One proton and eight neutrons in the 0h11/2 shell with a delta force: bounds on the lowest I = 29/2, T = 7/2 level

One proton and eight neutrons occupy one j = 11/2 orbit, a finite basis of 24 states. In MeV,
H = −2 n₀ − 0.51 n₁ − 0.49 n₂ − 0.21 n₃ − 0.26 n₄ − 0.16 n₅ − 0.16 n₆ − 0.15 n₇ − 0.11 n₈ − 0.18 n₉ − 0.06 n₁₀ − 0.33 n₁₁,
where n_J counts the pairs of angular momentum J = 0, …, 11 (isospin 1 for even J, 0 for odd). The pair energies are those of an attractive contact force whose spin-triplet strength is 0.5 times its singlet strength, scaled and rounded. Bound E, the lowest of the eleven levels with total spin I = 29/2 and isospin T = 7/2.

Bounds are rounded outwards (lower ones down, upper ones up), and the certificate's collected terms down. Gaps and percentages come from the printed numbers.

⟨H⟩ depends only on the mean n_J ≥ 0, so minimizing it under any conditions that every state obeys bounds E from below. There are 9·8/2 = 36 pairs, so E ≥ 36·(−2) = −72. Written as a sum over pairs, T² fixes Y = n₀ + n₂ + n₄ + n₆ + n₈ + n₁₀ at T(T + 1)/2 + 3·9·7/8 = 63/2. Likewise I² fixes X = 2 n₁ + 6 n₂ + 12 n₃ + 20 n₄ + 30 n₅ + 42 n₆ + 56 n₇ + 72 n₈ + 90 n₉ + 110 n₁₀ + 132 n₁₁ at I(I + 1) + 9·7·j(j + 1) = 899/4 + 9009/4 = 2477. These sum rules give −31.28, at n₀ = 791/55, n₁₀ ≈ 17.12 and n₁₁ = 9/2.

The square of the rank-k multipole operator (k = 2, …, 11) can't be negative. Recoupled into pairs, it is G_k = 9 + 2 Σ R_k(J) n_J ≥ 0, with R_k(J) = −12(−1)^J{11/2 11/2 J; 11/2 11/2 k} (a 6j symbol). The isovector one (k ≥ 1) is G′_k = 27 + 2 (Σ_(J even) − 3 Σ_(J odd)) R_k(J) n_J ≥ 0. The SO(5) quasi-spin Casimir gives n₀ = [(9 − v)(21 − v)/4 + t(t + 1) − 63/4]/12 at seniority v and reduced isospin t. State counting allows (v, t) = (3, 1/2), (5, 5/2) and (5, 3/2), with n₀ = 1, 3/4 and 1/3, so 1/3 ≤ n₀ ≤ 1.

Of these 23 inequalities the minimum violates twelve. Each step imposes the violated one that raises the bound most. Only the closest runners-up are named, and bounds come from the unrounded minima.
1. Imposing n₀ ≤ 1 gives E ≥ −11.41, at n₀ = 1, n₂ = 184/13, n₁₀ = 425/26 and n₁₁ = 9/2. In its place, G₃ (which was −31) would give −17.42, G₅ (which was −30) would give −18.35 and G₇ (which was −22) would give −20.30.
2. G₃ = 9 − (6006 n₀ + 4998 n₁ + 3198 n₂ + 1006 n₃ − 1058 n₄ − 2450 n₅ − 2730 n₆ − 1722 n₇ + 294 n₈ + 2358 n₉ + 2574 n₁₀ − 2178 n₁₁)/3003 is −18.8 there. Imposing G₃ ≥ 0 gives E ≥ −9.61, at n₀ = 1, n₂ ≈ 7.68, n₆ ≈ 9.89, n₁₀ ≈ 12.92 and n₁₁ = 9/2. In its place, G₁₁ (which was −10) would give −10.28, G′₃ (which was −14) would give −10.74 and G₅ (which was −3.0) would give −10.98.
3. G₁₁ = 9 − (1352078 n₀ − 1144066 n₁ + 817190 n₂ − 490314 n₃ + 245157 n₄ − 100947 n₅ + 33649 n₆ − 8855 n₇ + 1771 n₈ − 253 n₉ + 23 n₁₀ − n₁₁)/676039 is −2.78 there. Imposing G₁₁ ≥ 0 gives E ≥ −9.23, at n₀ = 1, n₁ ≈ 0.690, n₂ ≈ 6.32, n₆ ≈ 10.67, n₁₀ ≈ 13.52 and n₁₁ ≈ 3.81. In its place, G′₁ (which was −6.2) would give −9.38.
4. G₅ = 9 − (14586 n₀ + 8466 n₁ − 102 n₂ − 5950 n₃ − 5695 n₄ − 307 n₅ + 4953 n₆ + 4269 n₇ − 2445 n₈ − 5625 n₉ + 4851 n₁₀ − 1089 n₁₁)/7293 is −9.38 there. Imposing G₅ ≥ 0 gives E ≥ −9.12, at n₀ = 1, n₁ ≈ 0.432, n₂ ≈ 6.11, n₆ ≈ 6.38, n₈ ≈ 9.12, n₁₀ ≈ 8.89 and n₁₁ ≈ 4.07. In its place, G₈ (which was −1.7) would give −9.20.
5. G₈ = 9 + (92378 n₀ − 646 n₁ − 47158 n₂ + 4522 n₃ + 36499 n₄ − 15485 n₅ − 25365 n₆ + 36411 n₇ − 22287 n₈ + 7681 n₉ − 1463 n₁₀ + 121 n₁₁)/46189 is −3.42 there. Imposing G₈ ≥ 0 gives E ≥ −9.11, at n₀ = 1, n₁ ≈ 0.4324, n₂ ≈ 5.553, n₄ ≈ 1.936, n₆ ≈ 6.026, n₈ ≈ 6.693, n₁₀ ≈ 10.292 and n₁₁ ≈ 4.068.
Now all 23 hold. For a certificate, subtract the conditions with rounded multipliers, collect terms, and give all 36 pairs the lowest coefficient:
H ≥ H − 1.327 (1 − n₀) − 0.04112 G₃ − 0.1459 G₁₁ − 0.01196 G₅ − 0.003 G₈ − 0.3979 (Y − 63/2) − 0.002407 (X − 2477)
≥ 15.3511 − 0.6790 n₀ − 0.6794 n₁ − 0.6793 n₂ − 0.3410 n₃ − 0.6794 n₄ − 0.2871 n₅ − 0.6794 n₆ − 0.3057 n₇ − 0.6794 n₈ − 0.3742 n₉ − 0.6794 n₁₀ − 0.6794 n₁₁
≥ 15.3511 − 36·0.6794 ≥ −9.11.
Leaving out one group at a time, the linear program falls to −10.89 without seniority, to −10.62 without the odd-rank G_k and to −9.12 without the even-rank G_k, and can spare the G′_k.

Trial states in this sector bound E from above. One of greatest G₂, with n_J ≈ 0.59, 0.19, 2.64, 0.51, 4.06, 0.50, 5.68, 0.39, 7.38, 1.02, 11.15, 1.88, gives E ≤ −7.07. The best I = 29/2, T = 7/2 vector in 38 determinants (20 ms), with n_J ≈ 0.99, 0.11, 2.36, 0.37, 3.72, 0.33, 5.72, 0.69, 8.02, 1.28, 10.68, 1.72, gives E ≤ −7.62. The best vector's excess of 1.49 MeV over −9.11 comes from the certificate's terms (multiplier times value in the unrounded state), led by 0.1459·3.02 for G₁₁ (30%), 0.3052·1.28 for n₉ (26%), 0.3737·0.689 for n₇ (17%), 0.3923·0.331 for n₅ (9%) and 0.3384·0.368 for n₃ (8%).

For O of the form a†a†a† (T1) or a†a†a (T2), the three-body terms of O†O + OO† ≥ 0 cancel, which leaves 61 matrix conditions on the n_J, of size ≤ 12. Step 5 violates 14, above all T2 at rank 5/2 and isospin 1/2. That one implies −10 n₀ − 6 n₁ − 31 n₂ + 32 n₃ + 82 n₄ + n₅ − 8 n₆ + 21 n₇ + 9 n₈ + 30 n₉ − 19 n₁₀ + 11 n₁₁ ≥ 0, where step 5 has −165, and this cut alone gives −9.10. With all 61, a minimum (uncertified) has n_J ≈ 1.00, 0.55, 3.28, 0.22, 4.06, 0.26, 5.35, 0.00, 6.75, 0.48, 11.05, 2.99.
conditions | E ≥ | gap | time
sum rules | −31.28 | 1220% | <1 ms
linear program | −9.11 | 77% | 4 ms
+ T1 | −9.11 | 77% | 50 ms
+ T2 | −8.38 | 39% | 0.1 s
Gaps to the upper bound are shares of the 1.94 MeV spread of the pair energies. So −8.38 ≤ E ≤ −7.62 MeV, with the lower bound from the T2 row, whose own certificate isn't printed.

Adding ⟨H⟩ ≤ −7.62 and extremizing each n_J encloses its mean in the true lowest state.
J | linear program | + T1, T2
0 | 0.33 to 1.00 | 0.47 to 1.00
1 | 0.00 to 2.27 | 0.00 to 1.14
2 | 0.00 to 6.32 | 1.10 to 4.21
3 | 0.00 to 2.52 | 0.00 to 1.68
4 | 0.00 to 9.30 | 1.94 to 6.71
5 | 0.00 to 3.03 | 0.00 to 1.82
6 | 0.41 to 10.64 | 4.01 to 8.06
7 | 0.00 to 3.34 | 0.00 to 2.24
8 | 2.31 to 15.01 | 5.75 to 12.29
9 | 0.00 to 3.85 | 0.00 to 2.91
10 | 4.96 to 13.62 | 7.67 to 12.05
11 | 0.65 to 4.08 | 1.17 to 3.11